Density-matrix conditions for the cation of 2,1,3-benzothiadiazole in the Hubbard model

The neutral parent is C₆H₄N₂S, with the SMILES c1ccc2nsnc2c1. Its nine heavy atoms, numbered in that order, have one π orbital each, and the 10 bonds are 1–2–…–9, 1–9 and 4–8. The Hamiltonian is H = −t Σ hᵢⱼ + Σ εᵢnᵢ + U Σ nᵢ↑nᵢ↓, where hᵢⱼ = Σσ (c†ᵢσ cⱼσ + h.c.) hops along a bond. Here t = 1 and U = 2, so energies are in units of t. The site energy εᵢ is −0.5 on nitrogens 5 and 7, −2 on sulfur 6, and 0 elsewhere.

We bound E₀, the lowest energy of this finite lattice model with nine π electrons and any spin, by minimizing ⟨H⟩ under conditions that every two-electron density matrix obeys. The dual solutions are verified in interval arithmetic.

Bounds are rounded outwards (lower ones down, upper ones up). Gaps, gains and their percentages come from the printed numbers.

The Hückel levels are −3.037, −2, −1.326, −1.151, −0.566, 0.470, 1.217, 1.238 and 2.154, so nine free electrons leave an open shell, with one in the orbital at −0.566. The best determinant found gives E₀ ≤ −11.0378 and a Lanczos vector of spin 1/2 over 15,876 determinants gives E₀ ≤ −11.5104, a correlation energy of 0.4726.

Averaged over spin rotations and the symmetry (1↔2, 3↔9, 4↔8, 5↔7), the one- and two-electron density matrices have 906 distinct entries, which fix ⟨H⟩ and are tied by ⟨Σnᵢ⟩ = 9 and ⟨c†c(Σnᵢ − 9)⟩ = 0. Condition D asks for ⟨A†A⟩ ≥ 0 for every combination A of products cc, which gives blocks of 45 singlet and 36 triplet pairs. Alone, it lets all 36 electron pairs take the ground state of two electrons with the one-body terms divided by 8. That energy is at least −0.6619 for a singlet and −0.6297 for a triplet, so E₀ ≥ 36×(−0.6619) = −23.8284. This puts 7.32 electrons in one orbital.

Q does the same for c†c†, and G for c†c less a constant, with 81 charge and 81 spin operators. T1 and T2 ask for ⟨A†A + AA†⟩ ≥ 0 with A made of ccc or of c†cc, in which three-electron terms cancel. Here their terms lie on at most two atoms or on one of the 13 connected triples. Symmetry splits the blocks further.

conditions | largest block | seconds | E₀ ≥ | gap/correlation energy
DQ | 25 | 1.0 | −12.643 | 240%
DG | 41 | 2.9 | −11.768 | 55%
DQG | 41 | 3.6 | −11.7032 | 41%
DQG + T1 | 49 | 4.2 | −11.6679 | 33%
DQG + T2 terms within a bond | 41 | 3.5 | −11.7032 | 41%
DQG + T2 terms on any two atoms | 113 | 5.4 | −11.6608 | 32%
DQG + T1 + T2 | 152 | 11 | −11.6045 | 20%
DQG at Sᶻ = ½, without the spin average | 81 | 44 | −11.6314 | 26%

The optima found violate the missing conditions by these lowest eigenvalues, for A with a unit vector of coefficients over distinct products of spin orbitals.

optimum | Q (singlet, triplet) | G (charge, spin) | T1 (spin ½, 3/2) | T2 (spin ½, 3/2)
D | −3.4, −3.4 | −11, −26 | −2.9, −2.4 | −16, −15
DQ | imposed | −0.28, −0.27 | −0.066, −0.025 | −0.29, −0.22
DG | −0.092, −0.0073 | imposed | −0.041, ≥ 0 | −0.045, −0.0095
DQG | imposed | imposed | −0.0074, −0.0026 | −0.011, −0.011
DQG + T1 | imposed | imposed | imposed | −0.0073, −0.0092

A most violated T2 operator at the DQG optimum has 15%, 76% and 9% of its weight on one, two and three atoms. Of the 0.0987 that T1 and T2 gain together, T1 alone brings 36% and T2 within bonds 0%. Taking one block out of DQG lowers its unrounded bound by 0.216 for G's spin block, 0.063 for G's charge block, 0.057 for Q's singlets, 0.056 for D's singlets, 0.008 for D's triplets and 0.002 for Q's triplets. Some of the uncertified optimal moments compare with the symmetry-averaged trial state's as follows.

moment | DQ | DQG | all five | trial state
⟨n₁⟩ | 0.951 | 0.938 | 0.935 | 0.938
⟨n₃⟩ | 0.914 | 0.896 | 0.897 | 0.895
⟨n₄⟩ | 0.988 | 0.986 | 0.981 | 0.985
⟨n₅⟩ | 0.967 | 0.964 | 0.964 | 0.952
⟨n₆⟩ | 1.358 | 1.432 | 1.448 | 1.458
⟨n₁↑n₁↓⟩ | 0.079 | 0.140 | 0.145 | 0.155
⟨n₃↑n₃↓⟩ | 0.062 | 0.113 | 0.124 | 0.133
⟨n₄↑n₄↓⟩ | 0.103 | 0.169 | 0.179 | 0.192
⟨n₅↑n₅↓⟩ | 0.073 | 0.133 | 0.143 | 0.147
⟨n₆↑n₆↓⟩ | 0.368 | 0.465 | 0.486 | 0.500
⟨h₁₂⟩ | 1.246 | 1.248 | 1.239 | 1.266
⟨h₁₉⟩ | 1.173 | 1.182 | 1.194 | 1.198
⟨h₃₄⟩ | 1.095 | 1.086 | 1.097 | 1.111
⟨h₄₅⟩ | 0.996 | 1.050 | 1.062 | 1.050
⟨h₄₈⟩ | 0.953 | 0.964 | 0.965 | 0.981
⟨S₁·S₂⟩ | −0.465 | −0.254 | −0.238 | −0.234
⟨S₁·S₉⟩ | −0.419 | −0.224 | −0.217 | −0.206
⟨S₃·S₄⟩ | −0.370 | −0.187 | −0.182 | −0.175
⟨S₄·S₅⟩ | −0.311 | −0.179 | −0.174 | −0.155
natural occupation 4 | 1.932 | 1.920 | 1.906 | 1.944
natural occupation 5 | 1.000 | 1.013 | 1.034 | 0.998
natural occupation 6 | 0.068 | 0.067 | 0.058 | 0.053

As the electron number N varies, the first three rungs give these lower bounds.

N | best determinant | trial spin | E₀ ≤ | DQ | DG | DQG | last gap/correlation energy
8 | −11.178 | 0 | −11.682 | −12.659 | −11.900 | −11.839 | 31%
9 | −11.0378 | 1/2 | −11.5104 | −12.643 | −11.768 | −11.7032 | 41%
10 | −10.461 | 0 | −11.004 | −12.049 | −11.195 | −11.109 | 19%
11 | −8.856 | 1/2 | −9.281 | −10.151 | −9.664 | −9.427 | 34%
12 | −6.909 | 0 | −7.327 | −7.942 | −7.696 | −7.400 | 17%